Cluster expansion of a lattice gas on the honeycomb lattice: how to share the energy among clusters

The infinite honeycomb lattice consists of the integer points (x, y) with x − y not divisible by 3, with metric R² = x² + xy + y². Each site has an occupation n = 0 or 1, and H = Σ V nᵢnⱼ + Σ W nᵢnⱼnₖ + Σ Y nᵢnⱼnₖnₗ − Σ μ nᵢ, counting each pair once, with couplings labelled by symmetry class. W acts on every image of the triangle (1,0), (2,0), (0,1) (3 per site). Y acts on every image of the 4-site cluster (1,0), (2,0), (0,1), (0,2) (3 per site).

class | R² | example | pairs per site
1 | 1 | (1,0) to (0,1) | 3/2
3 | 4 | (−1,0) to (1,0) | 3/2

Bound the ground-state energy per site, E₀, for (V₁, V₃, W, Y, μ) = (12, −8, 2, 3, 41), (12, −6, 3, 1, 24) and (3, −1, 1, 1, 19).

Lower bounds given as decimals are rounded down. Gaps come from the printed bounds.

With spatial averages θ = ⟨n⟩, P = ⟨nᵢnⱼ⟩, T = ⟨nᵢnⱼnₖ⟩ and U = ⟨nᵢnⱼnₖnₗ⟩, the energy per site is E = (3/2)V₁P₁ + (3/2)V₃P₃ + 3WT + 3YU − μθ. If a cluster's energy ε averages to E over its symmetry images, then E₀ ≥ min ε. Equal shares divide each coefficient by the number of such terms in the cluster. Optimized shares, from a linear program, move weight between terms that are congruent under the lattice's symmetries. Consistent marginals also allow differences of congruent products that are not in H, which average to zero too. Every bound is checked exactly on all states. The clusters need not be nested, and a site's letter also stands for its value.

sites | cluster | terms in θ, P₁, P₃, T, U | states up to symmetry
6 | a (1,0), b (2,0), c (0,1), d (2,1), e (0,2), f (1,2) | 6, 6, 3, 6, 6 | 13
8 | a (1,0), b (2,0), c (−1,1), d (0,1), e (2,1), f (3,1), g (0,2), k (1,2) | 8, 8, 3, 10, 6 | 88
10 | a (0,−1), b (1,−1), c (−1,0), d (1,0), e (2,0), f (−1,1), g (0,1), k (2,1), l (0,2), m (1,2) | 10, 11, 6, 14, 12 | 288
12 | a (0,−2), b (2,−2), c (0,−1), d (1,−1), e (−2,0), f (−1,0), g (1,0), k (2,0), l (−1,1), m (0,1), o (−2,2), p (0,2) | 12, 12, 9, 18, 12 | 430

The 6-site cluster can be checked by hand. The table below lists its states up to symmetry, with their sums of the terms in θ, P₁, P₃, T, U, and their energies.
For (12, −8, 2, 3, 41), equal shares for (θ, P₁, P₃, T, U) are (−41/6, 3, −4, 1, 3/2), which gives ε₁ ≥ −88/3.
For (12, −6, 3, 1, 24), equal shares are (−4, 3, −3, 3/2, 1/2), which gives ε₂ ≥ −16.
For (3, −1, 1, 1, 19), equal shares are (−19/6, 3/4, −1/2, 1/2, 1/2), which gives ε₃ ≥ −73/6.

abcdef | sums of its terms | 6ε₁ | 2ε₂ | 12ε₃
000000 | 0, 0, 0, 0, 0 | 0 | 0 | 0
000001 | 1, 0, 0, 0, 0 | −41 | −8 | −38
000011 | 2, 1, 0, 0, 0 | −64 | −10 | −67
000110 | 2, 0, 0, 0, 0 | −82 | −16 | −76
000111 | 3, 2, 0, 1, 0 | −81 | −9 | −90
001100 | 2, 0, 1, 0, 0 | −106 | −22 | −82
001101 | 3, 1, 1, 0, 0 | −129 | −24 | −111
001111 | 4, 3, 1, 2, 1 | −113 | −13 | −113
011001 | 3, 0, 0, 0, 0 | −123 | −24 | −114
011011 | 4, 2, 1, 1, 0 | −146 | −23 | −134
011110 | 4, 2, 2, 0, 0 | −176 | −32 | −146
011111 | 5, 4, 2, 3, 2 | −145 | −17 | −136
111111 | 6, 6, 3, 6, 6 | −120 | −6 | −120

For (12, −8, 2, 3, 41), take vacancies only at (0,1), (2,1), with periods (2,2), (−2,4) (8-site 2×2 cell). Its moments (θ, P₁, P₃, T, U) are (3/4, 1/2, 3/4, 1/4, 1/4), so E₀ ≤ −27. The table gives a lowest state of each cluster under equal shares, and its lower bounds. Gaps, in brackets, are relative to the ordering energy (a uniformly random configuration’s energy minus this one’s), −283/16 + 27 = 149/16. Consistent marginals gain nothing over optimized shares on these clusters. An entry “same” repeats the bound to its left.

sites | lowest state | equal | optimized
6 | 011110 | −88/3 (25%) | same
8 | 11100111 | −137/4 (78%) | −27
10 | 0111110011 | −29.726 (29%) | −27
12 | 110111010111 | −137/4 (78%) | −27

So E₀ = −27. On 8 sites equal shares pick 11100111, which, averaged over the cluster's symmetries, gives ⟨ad⟩ = 0 but ⟨ab⟩ = 1, although these are congruent.

For (12, −6, 3, 1, 24), take vacancies only where 2x − 5y ≡ 1, 2, 5, 13, 16, 17 mod 24 (16-site cell). Its moments are (5/8, 1/4, 5/12, 1/24, 0), so E₀ ≤ −111/8. Gaps, in brackets, are relative to the ordering energy, −135/16 + 111/8 = 87/16. Consistent marginals gain nothing over optimized shares on these clusters.

sites | lowest state | equal | optimized
6 | 011110 | −16 (39%) | same
8 | 11100111 | −39/2 (103%) | −72/5 (9.7%)
10 | 0111110011 | −15.612 (32%) | −72/5 (9.7%)
12 | 110011110011 | −20 (113%) | −72/5 (9.7%)

So −72/5 ≤ E₀ ≤ −111/8. On 8 sites equal shares pick 11100111, which gives ⟨cd⟩ = 0 but ⟨ab⟩ = 1.

For (3, −1, 1, 1, 19), take vacancies only where 4x − y ≡ 1, 11 mod 12 (8-site cell). Its moments are (3/4, 1/2, 2/3, 1/4, 1/6), so E₀ ≤ −47/4. Gaps, in brackets, are relative to the ordering energy, −131/16 + 47/4 = 57/16. Consistent marginals gain nothing over optimized shares on these clusters.

sites | lowest state | equal | optimized
6 | 011110 | −73/6 (12%) | same
8 | 11100111 | −113/8 (67%) | −47/4
10 | 0111110011 | −12.450 (20%) | −47/4
12 | 110111010111 | −113/8 (67%) | −47/4

So E₀ = −47/4.

The linear programs for the two largest clusters took 0.1 s on 10 sites and 0.1 s on 12 sites.